The C3–C4 spin correlation in NH₂CHCHCHCHBH₂ from density matrices under an energy cap

C₄H₈BN is the planar all-trans zigzag NH₂–CH–CH–CH–CH–BH₂, numbered 1 to 6 in that order. Its chain bonds lie in the yz plane at ±30° to +y, with the even atoms towards +z, and all its angles are 120°. It has N1–C2 = 1.36, C2–C3 = 1.37, C3–C4 = 1.44, C4–C5 = 1.38, C5–B6 = 1.52, N–H = 1.01, C–H = 1.09 and B–H = 1.19 Å. Ĥ is the Coulomb Hamiltonian of 6 π electrons (38 more are frozen) in 6 orbitals: π₁² π₂² π₃² of Hartree–Fock (RHF) in cc-pVDZ, and the 3 virtual π combinations closest to the STO-3G space. Its rounded integrals define a finite-basis problem, not the continuum one. Energies are in mEh, with totals counted from E(RHF) = −235.230 Eh. The Fock levels are π₁ −525 (56% on N1), π₂ −407 (34% on C4), π₃ −275 (31% on C5), π₄ 166 (34% on B6), π₅ 314 (35% on B6) and π₆ 422 (31% on C5). Percentages are uncertified weights of orbitals on atoms and, below, of vectors in excitations i → a of the RHF determinant (only the largest are listed).

ψ is the lowest of 175 ¹A′ states (in Cs), and A is the C3–C4 spin correlation, the scalar product of the π spins on the two atoms. Operators are projected on these states. Atomic orbitals are the valence STO-3G functions, projected on the active orbitals and Löwdin-orthogonalized. Enclose ⟨A⟩ in ψ by semidefinite programs over the 372 elements of the one- and two-electron density matrices, given the electron number N, the spin S and an upper bound U on the energy. Bounds are rounded outwards. Widths are taken from the printed bounds; other table entries, intermediate steps and diagnostics use unrounded values.

On the ¹A′ states, verified factorizations give A₋ = −0.75 ≤ A ≤ A₊ = 0.25. Every state has ⟨O†O⟩ ≥ 0 for O ~ aa (D), a†a† (Q) and a†a (G), and ⟨O†O + OO†⟩ ≥ 0 for aaa (T1) and a†aa (T2). For O ~ a†a that keep its spin and spatial symmetry, the eigenstate ψ also obeys 15 Brillouin equations ⟨[Ĥ, O]⟩ = 0 (B) and, being the lowest, stability, ⟨[O†, [Ĥ, O]]⟩ ≥ 0 (St). So ⟨A⟩ lies between the extremes of A over all density matrices that pass these tests and have ⟨Ĥ⟩ ≤ U; no gap is needed. With U = −42.19, from full CI, verified dual solutions give these intervals, whose widths are in units of 0.0232, the distance from RHF's −0.0663 to the uncertified true −0.0895:
conditions | largest block | seconds | energy ≥ | ⟨A⟩ | width
D and occupations ≤ 2 | 21 | 0.12 | −1345 | [−2.26, 1.16] | 150
DQ | 21 | 0.19 | −118 | [−0.61, 0.18] | 34
DQG | 36 | 0.33 | −45.6 | [−0.16, −0.04] | 5.2
DQG + B | 36 | 0.34 | −45.6 | [−0.16, −0.04] | 5.2
DQG + T1 + T2 | 216 | 5.9 | −42.224 | [−0.096, −0.083] | 0.56
DQG + T1 + T2 + B | 216 | 5.9 | −42.224 | [−0.095, −0.084] | 0.47

B removes under 3% of the DQG width. It cannot raise the energy bound, since the relaxed set is closed under orbital rotations. T1 and T2 take the distance from that bound to U from 3.41 to 0.034, for which a square-root law predicts a width of 0.12×√(0.034/3.41) ≈ 0.012; it is 0.013. Keeping occupations between 0 and 2, DQG + B gives [−0.22, 0.00] without D, [−0.21, −0.01] without Q and [−0.60, 0.17] without G.

On states of this N and S, with the squares O†O sorted by O's spin, the DQG certificates read, with rounded multipliers, A + 0.16 ⪰ 0.00925(U − Ĥ) + squares, whose mean in ψ includes 36% from singlet G, 21% from singlet D and 19% from singlet Q; and −0.04 − A ⪰ 0.0106(U − Ĥ) + squares, whose mean in ψ includes 49% from triplet G, 32% from singlet G and 9.4% from singlet D. DQG's extreme one-electron density matrices (uncertified) differ most in:
element | at the minimum | in ψ | at the maximum
π₂–π₄ | 0.071 | 0.015 | −0.020
π₃–π₆ | −0.035 | 0.006 | 0.037
π₃–π₅ | 0.061 | 0.019 | −0.007
π₂–π₅ | −0.027 | 0.014 | 0.040
The minimum has |⟨[Ĥ, O]⟩| = 26 for the rotation of π₃ into π₆, and a violated doublet T2 condition, led by a†(π₃) a(π₂) a(π₆). The maximum has |⟨[Ĥ, O]⟩| = 19 for the rotation of π₃ into π₆, and a violated doublet T2 condition, led by a†(π₃) a(π₂) a(π₄).

Looser caps give these intervals, beside the extremes over genuine states under the same cap:
cap U | all ¹A′ states (uncertified) | DQG | DQG + B | DQG + B + St
none | – | [A₋, A₊] | [A₋, A₊] | [A₋, A₊]
0 (RHF) | [−0.33, 0.09] | [−0.35, 0.10] | [−0.32, 0.09] | [−0.32, 0.09]
−40.9 (CISD) | [−0.128, −0.053] | [−0.17, −0.03] | [−0.17, −0.03] | [−0.17, −0.03]
−42.19 (full CI) | [−0.0930, −0.0860] | [−0.16, −0.04] | [−0.16, −0.04] | [−0.16, −0.04]

The RHF value, −0.0663, is first excluded by DQG + T1 + T2, and DQG + T1 + T2 + B proves that correlation in this space lowers ⟨A⟩ by 0.017 to 0.029. ⟨A⟩ is negative, as DQG is the first to prove.